Certified correlations of a spin-½ Heisenberg strip with four sites, two triangles and one pendant spin per cell

Each cell n ∈ ℤ has spins aₙ, bₙ, cₙ and dₙ of length ½ (ħ = 1), and

H = Σₙ [aₙ·bₙ + aₙ·cₙ + 0.25 aₙ·aₙ₊₁ + bₙ·cₙ + cₙ·dₙ + cₙ·aₙ₊₁].

Bound the mean of O = aₙ·aₙ₊₁, averaged over n, in every ground state, and then other correlations.

Bounds, including those on probabilities, are rounded outwards (lower ones down, upper ones up). Widths and probabilities come from the printed bounds.

The spectrum of O runs from −0.75 to 0.25. A matrix-product state of bond dimension χ = 48 has energy at most U = −1.64049 per cell. A ground state of H is a trial state for H + tΣₙO, so if that operator's energy is at least L(t), then t⟨O⟩ ≥ L(t) − U.

For t = 0.25, that operator is the sum of the translates of

K = 0.25 a₁·b₁ + 0.75 a₂·b₂ + 0.75 a₁·c₁ + 0.25 a₂·c₂ + 0.5 a₁·a₂ + 0.75 b₁·c₁ + 0.25 b₂·c₂ + c₁·d₁ + c₁·a₂.

The sectors of K begin at −1.706 for total spin ½, −1.647 for 3/2, −0.895 for 5/2 and 1.375 for 7/2. So ⟨O⟩ ≥ (−1.706 + 1.64049)/0.25 ≥ −0.263.

For t = −0.25, take

K = 0.12 a₁·b₁ + 0.88 a₂·b₂ + 0.42 a₁·c₁ + 0.58 a₂·c₂ + 0.46 b₁·c₁ + 0.54 b₂·c₂ + c₁·d₁ + c₁·a₂.

The sectors of K begin at −1.636 for total spin ½, −1.627 for 3/2, −0.795 for 5/2 and 1.25 for 7/2. So ⟨O⟩ ≤ (−1.636 + 1.64049)/(−0.25) ≤ −0.017.

Averaged over translations, any state's density matrix on the consecutive sites b₁, c₁, d₁, a₂, b₂, c₂, d₂, a₃, b₃, c₃, d₃ (written b₁…d₃) has equal marginals on its first and last seven spins. Minimizing the energy over all such matrices, at round values of t picked with hindsight from the optimization below, gives:

t | L(t) | ⟨O⟩
−0.1 | −1.6355 | ≤ −0.049
−0.05 | −1.6378 | ≤ −0.053
−0.02 | −1.63947 | ≤ −0.051
0.01 | −1.64147 | ≥ −0.098
0.02 | −1.64220 | ≥ −0.086
0.05 | −1.6446 | ≥ −0.083

With t optimized for each side (in places only coarsely), and shown rounded, the interval closes as follows. Each row rests on separate certificates, which are not printed. Widths are fractions of the operator's spectral range.

best cluster tried of each length, by L(0) | L(0) | best t found (lower, upper) | ⟨O⟩ | width | time
a₁…a₂ | −1.764 | 0.694, −1.21 | −0.479 to 0.181 | 66% | 0.2 s
a₁…b₂ | −1.669 | 0.279, −0.363 | −0.309 to 0.064 | 37% | 0.06 s
a₁…c₂ | −1.6497 | 0.164, −0.204 | −0.248 to −0.023 | 23% | 0.1 s
a₁…d₂ | −1.6484 | 0.152, −0.1682 | −0.234 to −0.033 | 20% | 0.2 s
b₁…b₃ | −1.6433 | 0.114, −0.13 | −0.128 to −0.037 | 9.1% | 0.2 s
a₁…b₃ | −1.64132 | 0.057, −0.072 | −0.098 to −0.050 | 4.8% | 2 s
b₁…d₃ | −1.64077 | 0.050, −0.050 | −0.083 to −0.055 | 2.8% | 14 s

Without any U, b₁…d₃ allows −0.75 to 0.25; with U = −0.848 (χ = 1), −0.75 to 0.25; with U = −1.554 (χ = 2), −0.375 to 0.133; with U = −1.6318 (χ = 4), −0.154 to 0.002 (valid, but not optimal); with U = −1.64017 (χ = 8), −0.089 to −0.049.

The same method bounds other means. The last two columns, from the density matrix that gives L(0) and from the trial state, are uncertified.

operator | spectral range | proved on b₁…d₃ | width | at L(0) | trial state
aₙ·bₙ | 1 | −0.654 to −0.634 | 2.0% | −0.645 | −0.645
aₙ·cₙ | 1 | 0.026 to 0.053 | 2.7% | 0.040 | 0.037
aₙ·aₙ₊₁ | 1 | −0.083 to −0.055 | 2.8% | −0.068 | −0.064
bₙ·cₙ | 1 | −0.105 to −0.071 | 3.4% | −0.088 | −0.086
cₙ·dₙ | 1 | −0.657 to −0.636 | 2.1% | −0.647 | −0.647
cₙ·aₙ₊₁ | 1 | −0.298 to −0.269 | 2.9% | −0.284 | −0.284
dₙ·aₙ₊₁ | 1 | 0.190 to 0.203 | 1.3% | 0.196 | 0.197
bₙ·dₙ | 1 | 0.055 to 0.084 | 2.9% | 0.070 | 0.067
dₙ·bₙ₊₁ | 1 | −0.287 to −0.260 | 2.7% | −0.274 | −0.274

These averages over n have consequences, such as the following. The spins aₙ and bₙ are entangled for at least some n, as −0.634 < −0.25, the limit for separable states, and form a singlet with mean probability 88.4 to 90.4%. The term aₙ·cₙ has a positive mean energy, at least 0.026. The spins cₙ and dₙ are entangled for at least some n, as −0.636 < −0.25, and form a singlet with mean probability 88.6 to 90.7%. The spins cₙ and aₙ₊₁ are entangled for at least some n, as −0.269 < −0.25, and form a singlet with mean probability 51.9 to 54.8%.